Building Bazley's bound for ¹A′, ³A′ and ³A″ in LiHeH⁴⁺ (isosceles triangle with apex angle 45°, R = 1.25 bohr)

Two electrons move in the continuum around fixed nuclei: He and H are each a distance R from Li, at an angle of 45°, where R = 1.25. In atomic units Ĥ = h₁ + h₂ + 1/r₁₂, with h = −∇²/2 − 2/r_He − 3/r_Li − 1/r_H. Energies omit the nuclear repulsion, 2/0.9567 + 3/1.25 + 6/1.25 ≈ 9.291. The point group is Cs, with He at (0.70, 0, 0), Li at (−0.52, −0.26, 0) and H at (0.16, 0.79, 0). In each of the sectors ¹A′ (totally symmetric), ³A′ and ³A″ (transforming like z), the levels are E₀ ≤ E₁ ≤ …, with each multiplet counted once. Which configurations carry the lower bound on E₀?

Bounds are rounded outwards (lower ones down, upper ones up). Gaps and percentages come from the printed numbers.

The states of h below −1.5 are counted by the eigenvalues above 1 of its Birman–Schwinger kernel. Expanding that in 1518 Sturmians, with a bound on the rest, shows that eigenvalue number 14 is at most 0.948, so there are only 13: 9×a′ + 4×a″. Gaussian orbitals |i⟩ approximate those, and 6×a′ + 3×a″ more, marked °, allow for correlation. Bounds on their residuals prove h ≥ Σ eᵢ|i⟩⟨i| − 1.5(1 − P), where P projects on all 22. These are the main ones used below, with their radius about the centre of charge, their mean inverse distance from each kind of centre (which shows where they sit) and their e:

orbital | √⟨r²⟩ | ⟨1/r_He⟩ | ⟨1/r_Li⟩ | ⟨1/r_H⟩ | e
1a′ | 0.753 | 0.98 | 2.77 | 0.90 | −7.048
2a′ | 0.954 | 2.01 | 1.22 | 1.14 | −5.082
3a′ | 1.22 | 0.97 | 0.88 | 1.29 | −3.502
1a″ | 1.32 | 0.81 | 0.91 | 0.77 | −3.145
4a′ | 1.9 | 0.60 | 0.84 | 0.57 | −2.594
5a′ | 1.6 | 0.90 | 0.85 | 0.71 | −2.308
7a′ | 2.2 | 0.66 | 0.61 | 0.54 | −1.999
2a″ | 1.9 | 0.65 | 0.66 | 0.60 | −1.987
4a″ | 2.8 | 0.45 | 0.48 | 0.43 | −1.578
10a′° | 1.8 | 0.85 | 1.27 | 0.74 | −1.187
11a′° | 1.6 | 1.44 | 1.49 | 0.83 | −0.932
5a″° | 1.7 | 0.97 | 1.03 | 0.77 | −0.706
13a′° | 1.8 | 1.20 | 1.06 | 1.03 | −0.601
14a′° | 1.7 | 0.97 | 1.55 | 1.01 | −0.535
7a″° | 2.0 | 0.79 | 1.09 | 0.70 | −0.395

Without repulsion a configuration has its bare energy, the sum of its e. A state with an electron outside P is only known to lie above −7.048 − 1.5 = −8.548, a ceiling on every bound from these orbitals. Bazley's projection restores part of the repulsion: by Cauchy–Schwarz, 1/r₁₂ is at least the operator that is (Q r₁₂ Q)⁻¹ on a set Q of configurations and 0 elsewhere, so that replacement lowers every level. A bound is set either by an eigenvalue of the matrix inside Q or by something left outside. Q starts from the lowest configuration. Each later step adds the lowest one outside if that holds the bound down, and otherwise the one that gains most at that step. The first few give a certificate: with their bare energies D on a diagonal and a rounded matrix M ≥ Q r₁₂ Q, completing squares in D + M⁻¹ − x leaves as many negative ones as there are eigenvalues below x. That is done with the exact M⁻¹ and shown rounded, without terms under 0.0005, and rounding M and x can leave it a little below the table's row for the same configurations. The conclusions use each table's last row, and not these short certificates.

¹A′ has 15·16/2 (a′⊗a′) + 7·8/2 (a″⊗a″) = 148 configurations. From above, 256 correlated Gaussians give −12.5583, which leaves 1.5377 to recover from bare (1a′)².

added to Q | its bare energy | bound set by | E₀ ≥ | recovered
(1a′)² | −7.048 − 7.048 = −14.096 | Q's matrix | −12.846 | 81.3%
1a′ 4a′ | −7.048 − 2.594 = −9.642 | Q's matrix | −12.818 | 83.1%
1a′ 10a′° | −7.048 − 1.187 = −8.235 | Q's matrix | −12.789 | 85.0%
1a′ 2a′ | −7.048 − 5.082 = −12.130 | Q's matrix | −12.767 | 86.4%
(2a′)² | −5.082 − 5.082 = −10.164 | Q's matrix | −12.751 | 87.5%
1a′ 14a′° | −7.048 − 0.535 = −7.583 | Q's matrix | −12.745 | 87.9%
1a′ 13a′° | −7.048 − 0.601 = −7.649 | Q's matrix | −12.740 | 88.2%
all 148 |  | Q's matrix | −12.658 | 93.5%

For the first three, with x = −12.792:

rows of M | rows of M⁻¹, to four decimals | diagonal of D + M⁻¹ − x
0.801  −0.189  −0.119 | 1.3189  0.1950  0.1648 | 0.0149
−0.189  1.715  −0.517 | 0.1950  0.6765  0.2385 | 3.8265
−0.119  −0.517  1.564 | 0.1648  0.2385  0.7308 | 5.2878

The quadratic form is about 5.288(v₃ + 0.031v₁ + 0.045v₂)² + 3.816(v₂ + 0.049v₁)² + 0.0006v₁². Outside Q nothing is below 1a′ 2a′ at −12.130, so E₀ ≥ −12.792, against the table's −12.789.

³A′ has 15·14/2 (a′⊗a′) + 7·6/2 (a″⊗a″) = 126 configurations. From above, 256 correlated Gaussians give −11.3252, which leaves 0.8048 to recover from bare 1a′ 2a′.

added to Q | its bare energy | bound set by | E₀ ≥ | recovered
1a′ 2a′ | −7.048 − 5.082 = −12.130 | Q's matrix | −11.404 | 90.2%
2a′ 4a′ | −5.082 − 2.594 = −7.676 | Q's matrix | −11.396 | 91.2%
2a′ 10a′° | −5.082 − 1.187 = −6.269 | Q's matrix | −11.386 | 92.4%
2a′ 5a′ | −5.082 − 2.308 = −7.390 | Q's matrix | −11.380 | 93.2%
1a′ 5a′ | −7.048 − 2.308 = −9.356 | Q's matrix | −11.375 | 93.8%
2a′ 11a′° | −5.082 − 0.932 = −6.014 | Q's matrix | −11.372 | 94.2%
1a′ 7a′ | −7.048 − 1.999 = −9.047 | Q's matrix | −11.369 | 94.6%
all 126 |  | Q's matrix | −11.341 | 98.0%

For the first three, with x = −11.387:

rows of M | rows of M⁻¹, to four decimals | diagonal of D + M⁻¹ − x
1.378  −0.192  −0.145 | 0.7468  0.0888  0.0826 | 0.0038
−0.192  2.065  −0.485 | 0.0888  0.5269  0.1465 | 4.2379
−0.145  −0.485  1.832 | 0.0826  0.1465  0.5912 | 5.7092

The quadratic form is about 5.709(v₃ + 0.014v₁ + 0.026v₂)² + 4.234(v₂ + 0.020v₁)² + 0.0008v₁². Outside Q nothing is below 1a′ 3a′ at −10.550, so E₀ ≥ −11.387, against the table's −11.386.

³A″ has 15·7 (a′⊗a″) = 105 configurations. From above, 256 correlated Gaussians give −9.4252, which leaves 0.7678 to recover from bare 1a′ 1a″.

added to Q | its bare energy | bound set by | E₀ ≥ | recovered
1a′ 1a″ | −7.048 − 3.145 = −10.193 | Q's matrix | −9.508 | 89.2%
1a′ 4a″ | −7.048 − 1.578 = −8.626 | Q's matrix | −9.494 | 91.0%
1a′ 7a″° | −7.048 − 0.395 = −7.443 | Q's matrix | −9.481 | 92.7%
1a″ 4a′ | −3.145 − 2.594 = −5.739 | Q's matrix | −9.474 | 93.6%
1a″ 10a′° | −3.145 − 1.187 = −4.332 | Q's matrix | −9.469 | 94.3%
2a′ 2a″ | −5.082 − 1.987 = −7.069 | Q's matrix | −9.466 | 94.7%
2a′ 5a″° | −5.082 − 0.706 = −5.788 | Q's matrix | −9.463 | 95.1%
all 105 |  | Q's matrix | −9.440 | 98.1%

For the first three, with x = −9.482:

rows of M | rows of M⁻¹, to four decimals | diagonal of D + M⁻¹ − x
1.459  −0.331  −0.180 | 0.7274  0.1194  0.1212 | 0.0164
−0.331  2.736  −0.709 | 0.1194  0.4272  0.1823 | 1.2832
−0.180  −0.709  1.779 | 0.1212  0.1823  0.6470 | 2.6860

The quadratic form is about 2.686(v₃ + 0.045v₁ + 0.068v₂)² + 1.271(v₂ + 0.087v₁)² + 0.0012v₁². Outside Q nothing is below 1a′ 2a″ at −9.035, so E₀ ≥ −9.482, against the table's −9.481.

Taking out of the full Q every configuration with an orbital of one symmetry lowers the bounds by:

orbitals | ¹A′ | ³A′ | ³A″
a′ | 1.438 (to bare (1a′)²) | 0.789 (to bare 1a′ 2a′) | 0.753 (to bare 1a′ 1a″)
a″ | 0.017 | 0.002 | 0.753 (to bare 1a′ 1a″)

The full bounds took 9.4 s. In the vector that attains each (uncertified), the slack comes from the projected repulsion and from replacing h by e. Those two parts reach from the unrounded bound up to that vector's own true energy, and so need not add up to the gap to the Gaussians' upper bound. That gap is also given relative to the ionization energy (the ion's ground energy, from a separate trial function, less this level's upper bound: −7.046 + 12.558 = 5.512 for ¹A′, −7.046 + 11.325 = 4.279 for ³A′, −7.046 + 9.425 = 2.379 for ³A″).

sector | leading weights | true − projected repulsion | ⟨h₁ + h₂⟩ − bare | gap
¹A′ | (1a′)² 0.957, 1a′ 2a′ 0.032, 1a′ 4a′ 0.0034 | 1.4313 − 1.3255 = 0.1058 | 0.0091 | 0.0997 (1.8%)
³A′ | 1a′ 2a′ 0.996, 1a′ 5a′ 0.00073 | 0.7850 − 0.7751 = 0.0099 | 0.0063 | 0.0158 (0.37%)
³A″ | 1a′ 1a″ 0.981, 1a′ 4a″ 0.0094, 1a′ 2a″ 0.0052 | 0.7315 − 0.7197 = 0.0118 | 0.0063 | 0.0148 (0.62%)